A strict-correlation bound on the ground state of three electrons hopping on 11 sites of a honeycomb lattice

A finite lattice model has three spin-polarized electrons, at most one per site. Along two unit vectors at 60°, the sites are A (2,0), B (3,0), C (3,1), D (4,1), E (1,2), F (2,2), G (4,2), H (2,3), J (3,3), K (0,4), L (1,4):

  A B
     C D
  E F   G
     H J
  K L

The Coulomb pair energy 36/r is rounded to w = 36, 21, 18, 14, 12, 10, 10 at squared distances r² = 1, 3, 4, 7, 9, 12, 13. A neutralizing background, −(3/11)Σ_j w_ij, gives the rounded site energies v = A −44, B −52, C −64, D −55, E −53, F −67, G −52, H −64, J −55, K −44, L −52. With n_i counting the particles on site i, the Hamiltonian is Ĥ = T + Σ v_i n_i + W, where W is the total repulsion and T hops with amplitude −t = −5 along the bonds AB, BC, CD, CF, DG, EF, FH, GJ, HJ, HL, KL. E₀ is its lowest eigenvalue.

Bounds are rounded outwards (lower ones down, upper ones up). Gaps come from the printed numbers.

The pair energies are
   B  C  D  E  F  G  H  J  K  L
A 36 21 14 21 18 10 12 10 10 10
B    36 21 18 21 14 14 12 10 10
C       36 21 36 21 21 18 12 14
D          14 21 36 18 21 10 12
E             36 12 21 14 21 18
F                18 36 21 18 21
G                   21 36 10 14
H                      36 21 36
J                         14 21
K                            36

Upper bounds. Without hopping, a best configuration (list of occupied sites) is BFJ, with repulsion 21 + 12 + 21 = 54 and site energy −174, so E₀ ≤ −120. A trial vector from diagonalizing 165 states gives E₀ ≤ −140.30, with ⟨n⟩ = A 0.13, B 0.38, C 0.33, D 0.23, E 0.07, F 0.25, G 0.52, H 0.33, J 0.23, K 0.13, L 0.38 (rounding makes them total 2.98). Gaps are relative to the 20.30 that hopping gains.

Lower bounds. For any potential u, Ĥ = (T + Σ (v_i + u_i) n_i) + (W − Σ u_i n_i). The first part describes free fermions, and is at least the sum of its lowest filled levels, which are rounded down here. The second is classical, and is at least its minimum over the 165 configurations.
1. Take u = 0. The filled levels sum to −74.50 − 67.69 − 63.60 = −205.79. The classical minimum is 30, at AGK. So E₀ ≥ −175.79 (gap 175%).
2. Take u = −v, which leaves bare hopping. The filled levels sum to −11.52 − 8.10 − 6.52 = −26.14. The classical minimum is 54 − 174 = −120, at BFJ (tied with DFL). So E₀ ≥ −146.14 (gap 29%).
3. Take the mean field of the trial occupations, Σ_{j≠i} w_ij ⟨n_j⟩, rounded and shifted: u = (0, 2, 18, 17, 9, 20, 3, 18, 17, 0, 2). The filled levels sum to −57.70 − 55.36 − 52.55 = −165.61. The classical minimum is 49 − 43 = 6, at DEJ. So E₀ ≥ −159.61 (gap 95%).
4. Maximize over u, which is Kohn–Sham theory with the strictly correlated functional, and round: u = (0, 7, 20, 11, 9, 23, 9, 20, 11, 0, 7). The filled levels sum to −55.58 − 52.48 − 50.24 = −158.30. The classical minimum is 44 − 31 = 13, at ADH (tied with BFJ, BGH, CEJ, CGL, CJK, DEH and DFL). So E₀ ≥ −145.30 (gap 25%).

Before u is rounded, mixtures of the free ground states and of the classical minima share one density, A 0.13, B 0.33, C 0.36, D 0.31, E 0.08, F 0.28, G 0.38, H 0.36, J 0.31, K 0.13, L 0.33 (uncertified). The determinant of the filled levels is itself a trial state, with energy at most −137.9. The gap of 5.00 has two sources: the trial vector lies 1.47 above step 4's sum of levels and 3.53 above its classical minimum. Eight of the vector's likeliest configurations are
configuration | repulsion W | Σu | W − Σu above its minimum | probability
BGH | 14 + 14 + 21 = 49 | 36 | 0 | 0.081
CGL | 21 + 14 + 14 = 49 | 36 | 0 | 0.081
BGL | 14 + 10 + 14 = 38 | 23 | 2 | 0.065
CGH | 21 + 21 + 21 = 63 | 49 | 1 | 0.052
BDH | 21 + 14 + 18 = 53 | 38 | 2 | 0.040
CJL | 18 + 14 + 21 = 53 | 38 | 2 | 0.040
BFG | 21 + 14 + 18 = 53 | 39 | 1 | 0.037
FGL | 18 + 21 + 14 = 53 | 39 | 1 | 0.037

Changing the hopping, with u optimized anew and each gap relative to that hopping's gain:
t | E₀ ≥, with u = 0 | E₀ ≥, best u | E₀ ≤ | gap
1 | −165.5 | −124.51 | −121.93 | 134%
2 | −166.9 | −129.69 | −126.10 | 59%
5 | −175.8 | −145.30 | −140.30 | 25%
8 | −188.9 | −160.88 | −155.29 | 16%
20 | −248.4 | −223.30 | −216.98 | 6.5%
80 | −559.5 | −536.50 | −529.68 | 1.7%